Bounds on the lowest ²B₂ and ⁴B₂ levels of LiHe₂H⁵⁺ (75° rhombus, R = 1.25 bohr)

Three electrons move in the continuum around fixed nuclei: He(1), Li, He(2) and H go round a rhombus of side R, whose angle at He(1) is 75°, where R = 1.25. In atomic units Ĥ = h₁ + h₂ + h₃ + 1/r₁₂ + 1/r₁₃ + 1/r₂₃, with h = −∇²/2 − 2/r_He(1) − 3/r_Li − 2/r_He(2) − 1/r_H. Energies omit the nuclear repulsion, 2·2/1.25 + 2·6/1.25 + 3/1.522 + 4/1.983 ≈ 16.788. The point group is C2v, with He(1) at (0, 0.99, −0.19), Li at (0, 0, 0.57), He(2) at (0, −0.99, −0.19) and H at (0, 0, −0.95). In each of the sectors ²B₂ (transforming like y) and ⁴B₂, the levels are E₀ ≤ E₁ ≤ …, with each multiplet counted once. Enclose E₀.

Bounds are rounded outwards (lower ones and ρ down, upper ones up). Percentage gaps come from the printed numbers.

The simplest bound unites the centres. With the hydrogen-like g_A = −∇²/2 − 8/r_A, h = (1/4)g_He(1) + (3/8)g_Li + (1/4)g_He(2) + (1/8)g_H, so dropping the repulsion and filling each g's shells gives at least −72 for doublets (1s² 2s) and −48 for quartets (1s 2s 2p). The states of h below −1.58 are counted by the eigenvalues above 1 of its Birman–Schwinger kernel. Expanding that in 2024 Sturmians, with a bound on the rest, shows that eigenvalue number 29 is at most 0.964, so there are only 28: 12×a₁ + 7×b₂ + 6×b₁ + 3×a₂. Gaussian orbitals |i⟩ approximate those, and 2×b₁ + 3×b₂ + 5×a₁ + a₂ more allow for correlation. Bounds on their residuals prove h ≥ Σ eᵢ|i⟩⟨i| − 1.58(1 − P), where P projects on all 39. These are the main ones used below, with their radius about the centre of charge, their mean inverse distance from each kind of centre (which shows where they sit) and their e:

orbital | √⟨r²⟩ | ⟨1/r_He(1)⟩ | ⟨1/r_Li⟩ | ⟨1/r_H⟩ | e
1a₁ | 0.758 | 0.88 | 2.81 | 0.72 | −8.503
2a₁ | 1.07 | 1.18 | 1.26 | 1.07 | −6.020
1b₂ | 1.14 | 1.41 | 0.88 | 0.79 | −5.995
1b₁ | 1.25 | 0.74 | 0.97 | 0.71 | −4.375
3a₁ | 1.3 | 1.00 | 0.78 | 1.18 | −4.266
4a₁ | 1.7 | 0.63 | 0.86 | 0.75 | −3.583
2b₂ | 1.5 | 0.77 | 0.88 | 0.65 | −3.466
1a₂ | 1.7 | 0.70 | 0.65 | 0.59 | −3.074
3b₂ | 2.3 | 0.62 | 0.55 | 0.49 | −2.776

Without repulsion a configuration has its bare energy, the sum of its e. Bazley's projection restores part of the repulsion: by Cauchy–Schwarz, 1/r₁₂ is at least the operator that is (Q r₁₂ Q)⁻¹ on a set Q of orbital pairs and 0 elsewhere. One use of it is to split Ĥ into pairs, as half the sum of hᵢ + hⱼ + 2/rᵢⱼ. Each term is then above −12.973 (³A₁) as a triplet and −14.268 (¹A₁) as a singlet. That gives (3/4)(−12.973 − 14.268) ≥ −20.431 for doublets, which have on average 3/2 pairs of each kind, and (3/2)(−12.973) ≥ −19.460 for quartets, whose three pairs are all triplets. With the three projected repulsions kept together, a state with an electron outside P is only known to lie above the other two electrons' bound plus that electron's −1.58. That is a ceiling on the bounds, at −15.530 − 1.58 = −17.110 for doublets and −13.733 − 1.58 = −15.313 for quartets. With all pairs in Q, the sectors with the lowest bounds are:

sector | lowest configuration | bare | configurations | E₀ ≥
²B₂ | (1a₁)² 1b₂ | −8.503 − 8.503 − 5.995 = −23.001 | 5108 | −19.936
²A₁ | (1a₁)² 2a₁ | −8.503 − 8.503 − 6.020 = −23.026 | 5332 | −19.854
²B₁ | (1a₁)² 1b₁ | −8.503 − 8.503 − 4.375 = −21.381 | 4768 | −18.347
²A₂ | (1a₁)² 1a₂ | −8.503 − 8.503 − 3.074 = −20.080 | 4552 | −17.439
⁴B₂ | 1a₁ 2a₁ 1b₂ | −8.503 − 6.020 − 5.995 = −20.518 | 2364 | −18.332
⁴B₁ | 1a₁ 2a₁ 1b₁ | −8.503 − 6.020 − 4.375 = −18.898 | 2232 | −16.662
⁴A₂ | 1a₁ 1b₂ 1b₁ | −8.503 − 5.995 − 4.375 = −18.873 | 2200 | −16.657
⁴A₁ | 1a₁ 2a₁ 3a₁ | −8.503 − 6.020 − 4.266 = −18.789 | 2343 | −16.649

The next bare energies in ²B₂ are 1a₁ 2a₁ 1b₂ at −20.518, (1a₁)² 2b₂ at −20.472 and (1a₁)² 3b₂ at −19.782. The next bare energies in ⁴B₂ are 1a₁ 1b₂ 3a₁ at −18.764, 1a₁ 1b₂ 4a₁ at −18.081 and 1a₁ 2a₁ 2b₂ at −17.989. With Q limited to pairs of the lowest orbitals (63 s in all), the ceiling and the first two levels' bounds are:

orbitals | ²B₂ ceiling | E₀ ≥ | E₁ ≥ | ⁴B₂ ceiling | E₀ ≥ | E₁ ≥
2 | −17.260 | −21.676 | −19.795 | −16.079 | −19.795 | −18.766
3 | −17.253 | −20.186 | −19.140 | −15.379 | −18.491 | −18.049
4 | −17.249 | −20.182 | −19.136 | −15.379 | −18.491 | −18.049
6 | −17.227 | −20.142 | −19.114 | −15.363 | −18.460 | −17.250
9 | −17.213 | −20.109 | −18.410 | −15.352 | −18.430 | −16.786
13 | −17.205 | −20.080 | −18.118 | −15.347 | −18.407 | −16.762
28 | −17.190 | −20.052 | −18.087 | −15.338 | −18.387 | −16.724
33 | −17.167 | −20.021 | −18.061 | −15.325 | −18.367 | −16.690
39 | −17.110 | −19.936 | −17.988 | −15.313 | −18.332 | −16.663

For a normalized ψ of K symmetrized correlated Gaussians, λ = ⟨Ĥ⟩ is an upper bound and r = (Ĥ − λ)ψ is the residual. If λ < ρ ≤ E₁, then (Ĥ − E₀)(Ĥ − ρ) ≥ 0, which gives Temple's E₀ ≥ λ − ‖r‖²/(ρ − λ). Even with half its kinetic energy, h is certified to stay above −14.3. So with T the electrons' kinetic energy and any s > 0, Ĥ + c ≥ (T + s)/2 for c = 42.9 + s/2. Dividing the product by Ĥ + c discounts the residual's short wavelengths, and gives the weighted bound E₀ ≥ λ − μ(ρ + c)/(ρ − λ) for a certified μ ≥ 2⟨r|(T + s)⁻¹|r⟩. Both norms are rounded up far enough to cover the rounding of λ.

²B₂ has ρ = −17.988, s = 10 and c = 47.9:

K | λ | ‖r‖² | μ | Temple's bound | weighted bound | seconds
4 | −19.516 | 30.9 | 0.338 | −39.8 | −26.133 | 0.2
8 | −19.684 | 23.1 | 0.172 | −33.4 | −22.718 | 0.4
16 | −19.752 | 18.6 | 0.0872 | −30.3 | −21.231 | 1
32 | −19.787 | 11.1 | 0.0316 | −25.96 | −20.313 | 3.8
64 | −19.800 | 6.45 | 0.00986 | −23.36 | −19.963 | 14
128 | −19.8045 | 3.38 | 0.00286 | −21.67 | −19.8516 | 56
256 | −19.8055 | 1.82 | 0.000685 | −20.81 | −19.8168 | 220

In the last row ρ − λ = 1.8175, so the weighted bound subtracts 0.000685·29.912/1.8175 ≤ 0.0113.

⁴B₂ has ρ = −16.663, s = 10 and c = 47.9:

K | λ | ‖r‖² | μ | Temple's bound | weighted bound | seconds
4 | −18.081 | 27.7 | 0.267 | −37.7 | −23.963 | 0.3
8 | −18.202 | 20.1 | 0.122 | −31.3 | −20.679 | 0.6
16 | −18.260 | 13.2 | 0.0542 | −26.53 | −19.321 | 1.5
32 | −18.284 | 9.12 | 0.0183 | −23.92 | −18.637 | 5.6
64 | −18.291 | 4.56 | 0.00528 | −21.10 | −18.393 | 18
128 | −18.2937 | 2.86 | 0.00136 | −20.05 | −18.3198 | 62
256 | −18.29431 | 1.49 | 0.000320 | −19.208 | −18.30044 | 210

In the last row ρ − λ = 1.63131, so the weighted bound subtracts 0.000320·31.237/1.63131 ≤ 0.00613.

Here are the lower bounds together. In brackets is each one's gap to the best upper bound, relative to the ionization energy (the ion's ground energy, from a separate trial function, less this level's upper bound: −15.426 + 19.805 = 4.379 for ²B₂) and the mean electron repulsion (2.136 for ⁴B₂).

method | ²B₂ | ⁴B₂
united centres | −72 (1192%) | −48 (1391%)
bare | −23.001 (73%) | −20.518 (104%)
pairs | −20.431 (14%) | −19.460 (55%)
Bazley, 39 orbitals | −19.936 (3.0%) | −18.332 (1.8%)
Temple | −20.81 (23%) | −19.208 (43%)
weighted | −19.8168 (0.26%) | −18.30044 (0.29%)
E₀ ∈ | [−19.8168, −19.8055] | [−18.30044, −18.29431]

⁴B₂ − ²B₂ is in [1.50506, 1.52249], and the first row whose bound on ⁴B₂ proves that order is "pairs". Adding at least 16.787 for the centres puts ²B₂ above −3.030, at least 6.192 above separated ground-state Li⁺ + He⁺ + He²⁺ + H⁺ (at most −(3 − 5/16)² − 2 ≤ −9.222, by a screened 1s² trial function). Adding at least 16.787 for the centres puts ⁴B₂ above −1.514, at least 6.986 above separated ground-state Li²⁺ + He⁺ + He⁺ + H⁺ (−9/2 − 2 − 2 = −8.5). With only ²A₁ ≥ −19.854 from Bazley's projection, this does not prove ²B₂ to be the lowest doublet. The lowest quartet is ⁴B₂, as the same methods give ⁴B₁ ≥ −16.662, ⁴A₂ ≥ −16.657 and ⁴A₁ ≥ −16.649. The last trial functions have these means, which are not bounds (Σ runs over the electrons or their pairs, and equivalent centres are averaged):

state | kinetic energy | r₁₂ | Σ1/rᵢⱼ | Σ1/r_He(1) | Σ1/r_Li | Σ1/r_H
²B₂ | 9.472 | 1.33 | 2.908 | 3.235 | 5.654 | 2.287
⁴B₂ | 10.297 | 1.60 | 2.136 | 3.456 | 4.794 | 2.521